Delsarte–Yudin bounds for 6 pure states on ℂP² with the flat-topped repulsion exp(−(r/0.8)⁸)

N = 6 pure states of a system with 3 levels act as classical particles. Unit vectors x and y have the distance r = √(1 − |⟨x,y⟩|²). The energy E sums exp(−(r/0.8)⁸) over all 15 pairs, and E₀ is its minimum. Particles may coincide.

Bounds, including those on the energy's second difference in N, are rounded outwards (lower ones down, upper ones up). Gaps and the slack on the trial come from the printed bounds.

Write exp(−(r/0.8)⁸) as f(t), with t = |⟨x,y⟩|². The zonal polynomials of ℂP² are P₁ = (3t − 1)/2, P₂ = (10t² − 8t + 1)/3, P₃ = (35t³ − 45t² + 15t − 1)/4, P₄ = (126t⁴ − 224t³ + 126t² − 24t + 1)/5, P₅ = (462t⁵ − 1050t⁴ + 840t³ − 280t² + 35t − 1)/6, … By the addition theorem, each structure factor S_k = 1 + (1/3) Σ_pairs P_k(t) is a sum of squares. For h = Σ c_k P_k,
E = 18 c₀ − 3 h(1) + Σ_pairs (f − h) + 3 Σ_(k≥1) c_k S_k,
so E₀ ≥ 18 c₀ − 3 h(1) if h ≤ f and c₁, c₂, … ≥ 0. Numerically f = 0.363 + 0.977 P₁ + 0.00161 P₂ − 0.579 P₃ + 0.123 P₄ + 0.221 P₅ − 0.0935 P₆ + … The negative P₃ term rules out h = f.

Linear programs find h, and interval arithmetic proves h ≤ f. The dual optimum (uncertified) gives a particle w partners at each contact point t, and its first negative S_k shows the least degree worth trying next.
degree | t (w) with w ≥ 0.01 | f(t) | lower bound | next S_k ≤ −0.002 (k ≤ 20) | seconds
1 | 0.2 (5) | 0.087 | 1.3055755 | – | 0.08

The best of 300 descents has, numerically, the same distances around every particle. Its pairs lie at t = 1/5 (×15), where f = 0.08704. Its S_k start 0, 0.67, 1.6, 0.65, 0.99, 1.2. Its verified energy gives 1.3055755 ≤ E₀ ≤ 1.3055756. Relative to the upper bound, the gap is under 0.0001% at degree 1.

A short certificate is exactly
h = 0.22869 + 0.7083 P₁,
with h ≤ f proved on 10 subintervals. It has h(1) = 0.93699 against f(1) = 1, so E₀ ≥ 1.305450. Its slack on the trial is 0.000126. From unrounded values, the S_k supply under 0.1% of that. The table shares out the rest, assigning the trial's pairs to the nearest local minimum of f − h.
t | P₁ | f | h | pairs | share of slack
0.2 | −0.2 | 0.08704 | 0.08703 | 15 | over 99.9%
1 | 1 | 1.00000 | 0.93699 | 0 | 0%

The same h gives E₀ ≥ 0.114345N² − 0.468495N for every N.
N | lower | trial's sites × occupancy | upper
4 | −0.045 | 4×1 | 0.146
5 | 0.516 | 5×1 | 0.669
6 | 1.305450 | 6×1 | 1.3055756
7 | 2.3234 | 7×1 | 2.3710
8 | 3.570 | 1×2 + 6×1 | 3.910
A negative bound says less than E₀ ≥ 0, which holds as f ≥ 0.
With the best bounds for 6, this puts E₀(7) − 2E₀(6) + E₀(5) between 0.22 and 0.43.